A ring of 13 squares around 1/4 of a flux quantum

· A B C ·
D E ○ F ·
G ○ ○ H ·
I J K L M

A flux f = 1/4 threads the hole ○, and the lettered unit squares are field-free, with Neumann walls. Bound the lowest eigenvalue λ₁ of the continuum magnetic Laplacian.

Bounds, including those on the difference between two levels, are rounded outwards (lower ones down, upper ones up). Gaps and that difference come from the printed bounds.

For an upper bound, let ψ have constant modulus, and let its phase change only across the strips from the hole to the outside: B, F, G, H, J and K of length 1; AE and DE of length 2. They cross at right angles in E, and add like resistors, to Σ1/length = 7, so λ₁ ≤ (π/2)²/(13×7) ≤ 0.0272.

From below, split ψ into its means on the squares and a remainder, which costs at least π². That gives 1/λ₁ ≤ 1/a + 1/π², where a is the lowest level of the squares' graph Laplacian, with the phase π/2 on IJ. Less 0.0157, that matrix has these Gaussian pivots:

square | neighbours | diagonal | pivot
A | B E | 1.9843 | 1.984
B | A C | 1.9843 | 1.480
C | B F | 1.9843 | 1.309
D | E G | 1.9843 | 1.984
E | A D | 1.9843 | 0.716
F | C H | 1.9843 | 1.126
G | D I | 1.9843 | 1.096
H | F L | 1.9843 | 1.072
I | G J | 1.9843 | 1.051
J | I K | 1.9843 | 1.033
K | J L | 1.9843 | 1.016
L | H K M | 2.9843 | 1.017
M | L | 0.9843 | 0.00061

All 13 are positive, so a > 0.0157 and λ₁ ≥ 0.0156. On Crouzeix–Raviart triangles of diameter h:

h | edges | Liu's bound | linear Ritz | gap/Ritz | time
1 | 91 | 0.0180 | 0.0227 | 21% | 20 ms
1/2 | 338 | 0.0190 | 0.0210 | 9.5% | 30 ms
1/4 | 1300 | 0.01957 | 0.02033 | 3.7% | 60 ms
1/8 | 5096 | 0.01978 | 0.02009 | 1.5% | 0.2 s

Given Liu's bound on a higher level, Lehmann–Goerisch with quartic elements encloses two.

f | graph bound | given | λ₁ | λ₂ | strips' bound
1/10 | 0.00251 | λ₃ ≥ 0.375 | 0.003198 to 0.003199 | 0.2385 to 0.2386 | π²/2275 ≤ 0.00434
1/5 | 0.00998 | λ₃ ≥ 0.427 | 0.01277 to 0.01278 | 0.1948 to 0.1949 | 4π²/2275 ≤ 0.0174
1/4 | 0.0156 | λ₃ ≥ 0.455 | 0.01992 to 0.01994 | 0.1728 to 0.1729 | π²/364 ≤ 0.0272
3/10 | 0.0225 | λ₃ ≥ 0.482 | 0.02864 to 0.02866 | 0.1517 to 0.1518 | 9π²/2275 ≤ 0.0391
2/5 | 0.0397 | λ₃ ≥ 0.528 | 0.05069 to 0.05070 | 0.1128 to 0.1129 | 16π²/2275 ≤ 0.0695
9/20 | 0.0496 | λ₃ ≥ 0.543 | 0.06390 to 0.06391 | 0.09531 to 0.09532 | 81π²/9100 ≤ 0.0879
1/2 | 0.0571 | λ₃ ≥ 0.548 | 0.076368 to 0.076372 | 0.081417 to 0.081420 | π²/91 ≤ 0.109

At f = 1/2 they avoid crossing by 0.00504 to 0.00506, and the lower quartic state has these probabilities, in percent and uncertified:

   ·  1.7  4.6  8.3    ·
 0.1  0.4    ○ 11.4    ·
 1.4    ○    ○ 14.5    ·
 4.2  7.6 12.2 15.7 17.9